CH₃ torsion in 1-methyluracil: the A–E splitting

The CH₃ group of 1-methyluracil (SMILES Cn1ccc(=O)[nH]c1=O) turns about its C–N bond. In cm⁻¹, on 2π-periodic functions,

H = −5.34 d²/dφ² + V, V = 129(1 − cos 3φ)/2 + 9(1 − cos 6φ)/2.

V was fitted to MP2/def2-TZVP energies along a relaxed scan, and F = 5.34 comes from the reduced moment of inertia; the rounded numbers define H.

H mixes the waves exp(imφ) only within a class of m modulo 3. Let E_A and E_E be the lowest levels for m ≡ 0 and m ≡ 1, and bound δ = E_E − E_A. All claims are about this model, not about experiment.

Bounds, including derived ones, are rounded outwards (lower ones down, upper ones up). Widths, ratios and the difference of two Ritz values come from the printed numbers.

With c = cos 3φ, V = 73.5 − 64.5c − 9c² ≥ 0. The positive function exp(bc) has local energy Hψ/ψ = V + 48.06(bc − b²(1 − c²)). At b = 0.76 that is 45.74054 − 27.9744c + 18.75946c², least at c = 0.746, so by Barta's inequality both levels are at least 35.31.

In plane waves the diagonal is 5.34m² + 69, and m is coupled to m ± 3 by −32.25 and to m ± 6 by −2.25. For E_E keep the 3 waves m = −2, 1, 4, whose diagonal entries are 90.36, 74.34, 154.44. The lowest eigenvector of this block is about (0.550, 0.800, 0.241), and gives E_E ≤ 42.45.

Since V ≥ 0 and E_E ≤ 42.5, on the omitted waves H − E_E is at least the diagonal matrix 5.34m² − 42.5, which is 91 at m = −5, 219.16 at m = 7, 299.26 at m = −8 and 491.5 at m = 10, and larger beyond. Eliminating them (a Schur complement) therefore takes at most Σₘ H_am H_mb/(5.34m² − 42.5) from the block, as a matrix in a and b. The corners lose 32.25²/91 + 2.25²/299.26 = 11.446 at m = −2 and 32.25²/219.16 + 2.25²/491.5 = 4.7560 at m = 4; the off-diagonal entries beside them lose 0.797 and 0.331, and the diagonal loses 0.0787 at m = 1. With 37.41 subtracted from its diagonal, the lowered block has the positive pivots 41.50, 10.54, 0.029. So E_E ≥ 37.41.

Keeping more waves of least |m| in each class gives:

waves | E_A | E_E | δ | width/final δ | time
1 | ≤ 69.0 | ≤ 74.4 | no bound | – | 1 ms
3 | [38.20, 40.87] | [37.41, 42.45] | [−3.5, 4.3] | 15 | 6 ms
5 | [39.036, 39.081] | [39.56, 39.67] | [0.47, 0.64] | 0.32 | 20 ms
7 | [39.04273, 39.04309] | [39.57845, 39.57946] | [0.5353, 0.5368] | 0.0028 | 30 ms
9 | [39.0427678, 39.0427693] | [39.5785562, 39.5785613] | [0.5357869, 0.5357935] | 1.2×10⁻⁵ | 50 ms

With 1 wave the omitted floor, 48.06 at |m| = 3, is not above the rounded upper bound 69, so E_A has no Schur bound. Barta's bound misses E_A by 3.7, or 6.9 times δ, and the Schur bound overtakes it with 3 waves. The two levels' brackets separate with 5 waves. The difference of two Ritz values is no bound: with 3 waves it is 1.6. For 1-methyluracil the splitting is 16.062 to 16.063 GHz, 0.100 of the free rotor's value 5.34 cm⁻¹.

Changing one thing at a time:

change | waves | E_A | δ | lower end/0.5357869
CD₃ (F = 2.72) | 11 | [29.172, 29.173] | [0.03174, 0.03175] | 0.0592
CT₃ (F = 1.86) | 13 | [24.514, 24.515] | [0.004008, 0.004009] | 0.00748
cos 6φ term dropped | 9 | [35.665, 35.666] | [0.578855, 0.578856] | 1.08
coefficient 129 lowered to 110 | 9 | [35.965, 35.966] | [0.7708, 0.7709] | 1.44
coefficient 129 raised to 150 | 9 | [42.143, 42.144] | [0.3645, 0.3646] | 0.680

Without the term in cos 6φ H is Mathieu's operator with q = 129/48.06 ≈ 2.68414. The deep-well formula 288.36·√(2/π)·q^(3/4)·exp(−4√q) gives 0.6877, which is 1.19 times the certified 0.578855.

Gaps and ratios use the printed bounds unless stated. Intermediate decimals and uncertified values are each rounded from full precision. The final splitting is the row with 9 waves.